Ground-state phase diagram of the Ising model on the rectangular lattice

The infinite rectangular lattice consists of the integer points (x, y), with metric R² = x² + 2y². Each site has a spin σ = ±1, and H = Σ J σᵢσⱼ + Σ Y σᵢσⱼσₖσₗ, counting each pair once, with couplings labelled by symmetry class. Y acts on every image of the parallelogram (−1,0), (0,0), (0,1), (1,1) (2 per site).

class | R² | example | pairs per site
1 | 1 | (0,0) to (1,0) | 1
2 | 2 | (0,0) to (0,1) | 1
5 | 6 | (0,0) to (2,1) | 2

Bound the ground-state energy per site, E₀, for all real J₁, J₂, J₅ and Y.

With spatial averages C = ⟨σᵢσⱼ⟩ and U = ⟨σᵢσⱼσₖσₗ⟩, the energy per site is E = J₁C₁ + J₂C₂ + 2J₅C₅ + 2YU. An inequality that holds in every state of a small cluster can be averaged over all the cluster's symmetry images. That makes it a linear constraint on these moments in any configuration, periodic or not. Below, a, b, c, … are the values on a cluster's sites, in order, and brackets give the classes of their pairs.

On the parallelogram a (−1,0), b (0,0), c (0,1), d (1,1), add these lines, whose means follow the arrows:
  −(ab + cd) → −2C₁
  abcd → U
Over 2⁴ states the least sum is −1, so L₁ = 1 − 2C₁ + U ≥ 0.
On the sites of L₁, add:
  −bc → −C₂
  −ad → −C₅
  abcd → U
Over 2⁴ states the least sum is −1, so L₂ = 1 − C₂ − C₅ + U ≥ 0.
On the sites of L₁, add:
  −bc → −C₂
  ad → C₅
  −abcd → −U
Over 2⁴ states the least sum is −1, so L₃ = 1 − C₂ + C₅ − U ≥ 0.
On the sites of L₁, add:
  bc → C₂
  −ad → −C₅
  −abcd → −U
Over 2⁴ states the least sum is −1, so L₄ = 1 + C₂ − C₅ − U ≥ 0.
On the sites of L₁, add:
  bc → C₂
  ad → C₅
  abcd → U
Over 2⁴ states the least sum is −1, so L₅ = 1 + C₂ + C₅ + U ≥ 0.
On the sites of L₁, add:
  ab + cd → 2C₁
  abcd → U
Over 2⁴ states the least sum is −1, so L₆ = 1 + 2C₁ + U ≥ 0.

These enclose a polytope with 6 vertices. As E is linear, its least value at a vertex bounds E₀ from below.

vertex | k with Lₖ = 0 | C₁ | C₂ | C₅ | U | E
I | 1, 2, 3, 4 | 1 | 1 | 1 | 1 | J₁ + J₂ + 2J₅ + 2Y
II | 1, 3, 4, 5 | 1 | −1 | −1 | 1 | J₁ − J₂ − 2J₅ + 2Y
III | 2, 3, 4, 6 | −1 | 1 | 1 | 1 | J₂ + 2J₅ + 2Y − J₁
IV | 3, 4, 5, 6 | −1 | −1 | −1 | 1 | 2Y − J₁ − J₂ − 2J₅
V | 1, 2, 3, 5, 6 | 0 | 1 | −1 | −1 | J₂ − 2J₅ − 2Y
VI | 1, 2, 4, 5, 6 | 0 | −1 | 1 | −1 | 2J₅ − J₂ − 2Y

Periodic structures realize these:
I: σ = +1 everywhere.
II: σ = −1 only where y ≡ 0 mod 2 (2-site cell).
III: σ = −1 only where x ≡ 0 mod 2 (2-site cell).
IV: σ = −1 only where x + y ≡ 0 mod 2 (2-site cell).
V: σ = −1 only where x ≡ 0, 1 mod 4 (4-site cell).
VI: σ = −1 only where x + 2y ≡ 0, 1 mod 4 (4-site cell).

As all 6 are realized, the bound is always exact. A realized vertex is a ground state wherever no adjacent vertex (in brackets) is lower, for example:
IV: J₁ ≥ 0 (II), J₂ + 2J₅ ≥ 0 (III), J₁ + 2J₂ ≥ 4Y (V), J₁ + 4J₅ ≥ 4Y (VI).
V: J₁ + 4J₅ + 4Y ≥ 0 (I), J₁ + 4Y ≥ 2J₂ (II), 4J₅ + 4Y ≥ J₁ (III), 4Y ≥ J₁ + 2J₂ (IV), 2J₅ ≥ J₂ (VI).
VI: J₁ + 2J₂ + 4Y ≥ 0 (I), J₁ + 4Y ≥ 4J₅ (II), 2J₂ + 4Y ≥ J₁ (III), 4Y ≥ J₁ + 4J₅ (IV), J₂ ≥ 2J₅ (V).

The last table starts from the box in which each moment has its own range, and admits the Lₖ by cluster size. It counts the region's vertices and those that a structure realizes. The searches whose results were kept took 0.8 s.

inequalities | vertices | realized | relative volume
none | 16 | 4 | 6.00
up to 4 sites | 6 | 6 | 1.00